From D towards DQG, one inequality at a time: azete (C₃H₃N) with C1–C3 at 2.2 Å, (8e, 8o)

The model geometry is planar Cs, with these bond lengths in Å: C1–C2 1.33; C1–C3 1.53; C2–N 1.53; C3–N 1.27; C1–H1 1.07; C2–H2 1.07; C3–H3 1.08. Angles: C3–C1–C2 86°, H1–C1–C2 137°, H2–C2–C1 140°, H3–C3–C1 136°. From there C1–C3 is set to 2.2 Å, with the other exactly given coordinates fixed. H is the Coulomb Hamiltonian of 8 electrons in the 8 natural orbitals of a ¹A′ CASSCF/def2-SVP solution, with 10 inner orbitals (10 a′) kept full. This finite model is defined by its integrals in double precision, and its lower bounds say nothing about the continuum.

Orbitals (Cs labels; main atomic weights):
1 (a′): σ(C1–C2); C2 2p 39%, C1 2p 30%
2 (a″): π(C–C, C–N); C2 2p 34%, N 2p 27%, C1 2p 25%
3 (a″): mixed π; C3 2p 35%, N 2p 25%, C1 2p 20%
4 (a′): σ(C1–C3); C1 2p 40%, C3 2p 37%
5 (a′): σ*(C1–C3); C3 2p 47%, C1 2p 34%
6 (a″): mixed π; C3 2p 36%, N 2p 30%, C1 2p 24%
7 (a″): π*(C–C, C–N); C2 2p 37%, C1 2p 30%, N 2p 18%
8 (a′): σ*(C1–C2); C1/C2 2s 44%, C1 2p 27%

The determinant Φ with occupations |22220000⟩ lies at −169.3160 hartree. E is H's lowest singlet eigenvalue, in millihartree (mEh) from there, and −E will be called the correlation energy. Starting from the D lower bound, how much does each short violated inequality of type Q or G buy?

Energy bounds are rounded outwards (lower ones down, upper ones up). The gaps and percentages that follow come from the printed numbers.

⟨H⟩ is linear in the one- and two-electron density matrices (the moments), so its minimum under conditions that every state obeys is a lower bound, here certified in interval arithmetic. The minimizing moments are called the optimum. With annihilators a, occupations n = a†a and their total N, ⟨B†B⟩ ≥ 0 for any linear combination B of monomials aa (D), a†a† (Q) or a†a (G). The moments are spin-invariant, and obey the sum rules ⟨X(N − 8)⟩ = ⟨XS_z⟩ = 0 for X = 1 or a†a.

Full CI (900 ¹A′ functions) gives a state Ψ with the leading weights |22220000⟩ 0.780, |22202000⟩ 0.101, |21120110⟩ 0.025, |22020200⟩ 0.017, |22111100⟩ 0.017, |22020020⟩ 0.0068 and occupations 1.981, 1.925, 1.877, 1.743, 0.256, 0.119, 0.079, 0.018. Ψ proves E ≤ −167.03 and is numerically exact, so a lower bound's gap to that is its own slack. D gives E ≥ −4377.6, a gap of 2521% of the correlation energy, and DQG gives E ≥ −184.52 (10%, in 0.3 s). Each step below finds a few monomials that expose a violation in the last optimum, imposes the condition on all their combinations (a small block of its matrix), and minimizes again. Progress is given as a share of the way from D to DQG. Moments are uncertified, and those of the D optimum include the occupations 3.929, 1.401, 2.141, 0.015, 0.034, 0.364, 0.094, 0.022.

Step 1. The optimum violates G on orbitals 1 [σ(C1–C2)] and 3 [mixed π]. For B = a†₁↑a₃↓, B†B = (1−n₁↑)n₃↓ = n₃↓ − n₁↑n₃↓ has the mean 0.007 in Ψ, but −3.136 in that optimum. Then E ≥ −3750.9, up by 626.7, and 15% of the way.

Step 2. The optimum violates G on orbitals 1 [σ(C1–C2)] and 4 [σ(C1–C3)]. For B = a†₁↑a₄↓, B†B = (1−n₁↑)n₄↓ = n₄↓ − n₁↑n₄↓ has the mean 0.008 in Ψ, but −3.462 in that optimum. Then E ≥ −3181.4, up by 569.5, and 29% of the way.

Step 3. The optimum violates G on orbitals 1 [σ(C1–C2)] and 6 [mixed π]. For B = a†₁↑a₆↓, B†B = (1−n₁↑)n₆↓ = n₆↓ − n₁↑n₆↓ has the mean 0.002 in Ψ, but −1.908 in that optimum. Then E ≥ −3083.8, up by 97.6, and 31% of the way.

Step 4. The optimum violates G on orbitals 1 [σ(C1–C2)] and 2 [π(C–C, C–N)]. For B = a†₂↑a₁↓, B†B = n₁↓(1−n₂↑) = n₁↓ − n₁↓n₂↑ has the mean 0.035 in Ψ, but −1.846 in that optimum. Then E ≥ −2919.2, up by 164.6, and 35% of the way.

Step 5. The optimum violates G on orbitals 1 [σ(C1–C2)] and 5 [σ*(C1–C3)]. For B = a†₁↑a₅↓, B†B = (1−n₁↑)n₅↓ = n₅↓ − n₁↑n₅↓ has the mean 0.002 in Ψ, but −1.606 in that optimum. Then E ≥ −2783.6, up by 135.6, and 38% of the way.

Step 6. The optimum violates G on orbitals 2 [π(C–C, C–N)] and 3 [mixed π]. Take B₁ = a†₂↑a₃↓ and B₂ = a†₃↑a₂↓.
rounded mean of | Ψ | after step 5
B₁†B₁ = (1−n₂↑)n₃↓ = n₃↓ − n₂↑n₃↓ | 0.019 | 0.131
B₂†B₂ = n₂↓(1−n₃↑) = n₂↓ − n₂↓n₃↑ | 0.043 | −0.236
B₁†B₂ = a†₃↓a₂↑a†₃↑a₂↓ = −a†₃↑a†₃↓a₂↓a₂↑ | −0.018 | 2.008
The last column's −0.236 for B₂ is already impossible, and the cross term makes it worse. For B = B₁ − B₂, ⟨B†B⟩ = 0.131 − 0.236 − 2×2.008 = −4.121, against 0.098 in Ψ. Then E ≥ −2682.1, up by 101.5, and 40% of the way.

Step 7. The optimum violates G on orbitals 1 [σ(C1–C2)], 3 [mixed π] and 4 [σ(C1–C3)]. Take B₁ = a†₁↑a₃↓ and B₂ = a†₄↑a₃↓.
rounded mean of | Ψ | after step 6
B₁†B₁ = (1−n₁↑)n₃↓ = n₃↓ − n₁↑n₃↓ | 0.007 | 0.000
B₂†B₂ = n₃↓(1−n₄↑) = n₃↓ − n₃↓n₄↑ | 0.111 | −0.093
B₁†B₂ = −n₃↓a†₄↑a₁↑ | 0.000 | 1.226
The last column's −0.093 for B₂ is already impossible, and the cross term makes it worse. For B = B₁ − B₂, ⟨B†B⟩ = 0.000 − 0.093 − 2×1.226 = −2.545, against 0.118 in Ψ. Then E ≥ −2596.3, up by 85.8, and 42% of the way.

Step 8. The optimum violates G on orbitals 1 [σ(C1–C2)], 2 [π(C–C, C–N)] and 3 [mixed π]. Take B₁ = a†₂↑a₁↓ and B₂ = a†₃↑a₁↓.
rounded mean of | Ψ | after step 7
B₁†B₁ = n₁↓(1−n₂↑) = n₁↓ − n₁↓n₂↑ | 0.035 | 0.000
B₂†B₂ = n₁↓(1−n₃↑) = n₁↓ − n₁↓n₃↑ | 0.059 | −0.202
B₁†B₂ = −n₁↓a†₃↑a₂↑ | −0.002 | 0.906
The last column's −0.202 for B₂ is already impossible, and the cross term makes it worse. For B = B₁ − B₂, ⟨B†B⟩ = 0.000 − 0.202 − 2×0.906 = −2.014, against 0.098 in Ψ. Then E ≥ −2373.3, up by 223.0, and 48% of the way.

Step 9. The optimum violates G on orbitals 2 [π(C–C, C–N)] and 4 [σ(C1–C3)]. For B = a†₂↑a₄↓, B†B = (1−n₂↑)n₄↓ = n₄↓ − n₂↑n₄↓ has the mean 0.030 in Ψ, but −0.810 in that optimum. Then E ≥ −2343.4, up by 29.9, and 49% of the way.

Step 10. The optimum violates Q on orbital 1 [σ(C1–C2)]. For B = a†₁↑a†₁↓, B†B = (1−n₁↑)(1−n₁↓) = 1 − n₁↑ − n₁↓ + n₁↑n₁↓ has the mean 0.004 in Ψ, but −0.703 in that optimum. Then E ≥ −2283.7, up by 59.7, and 50% of the way.

Some later steps, taken in the same way:
step | type | the block's lowest eigenvalue | E ≥ | of the way | gap over −E
15 | G | −0.48 | −2193.8 | 52% | 1213%
20 | Q | −0.60 | −1972.7 | 57% | 1081%
30 | G | −0.37 | −1804.7 | 61% | 980%
40 | Q | −0.21 | −1665.8 | 65% | 897%

At step 10, withdrawing the block of step 1, 2, 3, 4, 5, 6, 7, 8, 9 or 10 would cost under 0.1, 226.1, 219.2, under 0.1, 155.1, 17.0, 27.9, 230.4, 29.5 or 59.7 mEh. After step 40, the whole matrices still have an eigenvalue of −0.52 in Q and −3.1 in G.